Bottom of the lowest band, from local energies, in a rectangular lattice with plane group pg

A particle in the infinite continuum has H = −∇² + V, where

V = −4 C₁ − 3 C₂ + 3 C₃
C₁ = sin x sin y
C₂ = sin x cos y
C₃ = cos x cos 2y

The coordinates are the phases bᵢ·r of the cell's reciprocal basis, so ∇² = ∂x² + 0.75∂y², with energies in units of ħ²b₁²/2m. Reciprocal vectors G = (h, j) have integer entries, and |G|² = h² + 0.75j². Bound the least energy E₀, which is measured from V's mean.

Bounds are rounded outwards (lower ones down, upper ones up). Percentages come from the printed numbers.

Term by term V ≥ −(4×1 + 3×1 + 3×1) = −10, and subdividing the cell proves V ≥ v = −5.33. To improve on E₀ ≥ −5.33, write H = (∇ + ∇S)†·(∇ + ∇S) + ε, with S real and periodic. Here ε = V + ∇²S − |∇S|² is the local energy of exp(−S). The first term is nonnegative and annihilates exp(−S), so min ε ≤ E₀ ≤ max ε (Barta).

Build S from C₁, C₂ and C₃. Each symmetrized wave C below has −∇²C = tC, so its coefficient in ∇Cᵢ·∇Cⱼ is that in CᵢCⱼ times (tᵢ + tⱼ − t)/2.

wave | t | size at most
C₁ | 1.75 | 1
C₂ | 1.75 | 1
C₃ | 4 | 1
C₄ = cos 2y | 3 | 1
C₅ = sin 2y | 3 | 1
C₆ = cos 2x | 4 | 1
C₇ = sin 2x sin y | 4.75 | 1
C₈ = sin 2x cos y | 4.75 | 1
C₉ = cos 2x cos 2y | 7 | 1
C₁₀ = cos 2x sin 2y | 7 | 1
C₁₁ = sin 2x sin 3y | 10.75 | 1
C₁₂ = sin 2x cos 3y | 10.75 | 1
C₁₃ = cos 4y | 12 | 1
C₁₄ = cos 2x cos 4y | 16 | 1

C₁² = 1/4 − (1/4) C₄ − (1/4) C₆ + (1/4) C₉, so |∇C₁|² = 7/16 − (1/16) C₄ + (1/16) C₆ − (7/16) C₉
C₁C₂ = (1/4) C₅ − (1/4) C₁₀, so ∇C₁·∇C₂ = (1/16) C₅ + (7/16) C₁₀
C₁C₃ = −(1/4) C₇ + (1/4) C₁₁, so ∇C₁·∇C₃ = −(1/8) C₇ − (5/8) C₁₁
C₂² = 1/4 + (1/4) C₄ − (1/4) C₆ − (1/4) C₉, so |∇C₂|² = 7/16 + (1/16) C₄ + (1/16) C₆ + (7/16) C₉
C₂C₃ = (1/4) C₈ + (1/4) C₁₂, so ∇C₂·∇C₃ = (1/8) C₈ − (5/8) C₁₂
C₃² = 1/4 + (1/4) C₆ + (1/4) C₁₃ + (1/4) C₁₄, so |∇C₃|² = 1 + (1/2) C₆ − (1/2) C₁₃ − C₁₄

For S = s₁C₁ + s₂C₂ + s₃C₃, ε has mean −0.4375 s₁² − 0.4375 s₂² − s₃², and its terms include C₁ times −4 − 1.75 s₁, C₂ times −3 − 1.75 s₂ and C₃ times 3 − 4 s₃.

The coefficients −16/7, −12/7 and 0.75 would make ∇²S cancel V. Tuned for a term-by-term estimate, S = −0.6 C₁ − 0.6 C₂ + 0.37 C₃ gives
ε = −0.4519 − 2.95 C₁ − 1.95 C₂ + 1.52 C₃ − 0.045 C₅ − 0.11345 C₆ − 0.0555 C₇ + 0.0555 C₈ − 0.315 C₁₀ − 0.2775 C₁₁ − 0.2775 C₁₂ + 0.06845 C₁₃ + 0.1369 C₁₄.
The waves add up to at most 7.765 in size, so E₀ ≥ −8.22, which is no better than v.

Tuned for the true minimum, S = −0.92 C₁ − 0.78 C₂ + 0.43 C₃ gives
ε = −0.821375 − 2.39 C₁ − 1.635 C₂ + 1.28 C₃ + 0.014875 C₄ − 0.0897 C₅ − 0.183375 C₆ − 0.0989 C₇ + 0.08385 C₈ + 0.104125 C₉ − 0.6279 C₁₀ − 0.4945 C₁₁ − 0.41925 C₁₂ + 0.09245 C₁₃ + 0.1849 C₁₄.
At (π/2, π/2), ε ≈ −3.03, and subdivision proves −3.11 ≤ ε ≤ 3.0 everywhere.

Since min ε is concave in S, it can be maximized numerically, and then proved by subdivision. The listed waves join S in order of their terms' sizes in the last ε above. The shortfall is measured from the upper end of −2.5351 ≤ E₀ ≤ −2.5350, which Ritz's method and a Schur complement give in 428 fully symmetric functions (the ground state is positive, so it has that symmetry).

waves in S | rounded coefficients of C₁, C₂, C₃ | E₀ ≥ | relative shortfall | time
C₁, C₂ and C₃ | −0.92, −0.78, 0.44 | −3.11 | 23% | 41 ms
+ C₁₀, C₁₁ | −1.2, −0.83, 0.47 | −2.92 | 15% | 61 ms
+ C₆, C₁₂, C₁₄ | −1.2, −0.95, 0.49 | −2.84 | 12% | 0.1 s
+ C₄, C₅, C₇, C₈, C₉, C₁₃ | −1.3, −0.94, 0.51 | −2.72 | 7.3% | 0.2 s
+ 14 more from the previous row's ε | −1.5, −1.1, 0.57 | −2.598 | 2.5% | 0.5 s

Second-order perturbation theory gives −4²×(1/4)/1.75 − 3²×(1/4)/1.75 − 3²×(1/4)/4 ≈ −4.134, which is provably too low, by about 63% of |E₀|.

Scale V by λ, and compare the first row's bound and relative shortfall with those of the Schur complement on the 9 functions of least t, which lowers λV among the rest to a floor proved afresh for each λ. Barta's bounds use the unrounded coefficients.

λ | E₀ at most | floor of λV | rounded coefficients in S | Barta | Schur
0.25 | −0.24277 | −1.34 | −0.40, −0.33, 0.15 | −0.433 (78%) | −0.24372 (0.39%)
1 | −2.5350 | −5.33 | −0.92, −0.78, 0.44 | −3.11 (23%) | −2.83 (12%)
4 | −15.2 | −21.3 | −1.9, −1.6, 1.1 | −16.4 (7.9%) | −21.3 (40%)
16 | −72.5 | −85.2 | −3.8, −3.0, 2.4 | −74.9 (3.3%) | −99.2 (37%)

Barta's bound is the higher only at λ = 4 and 16.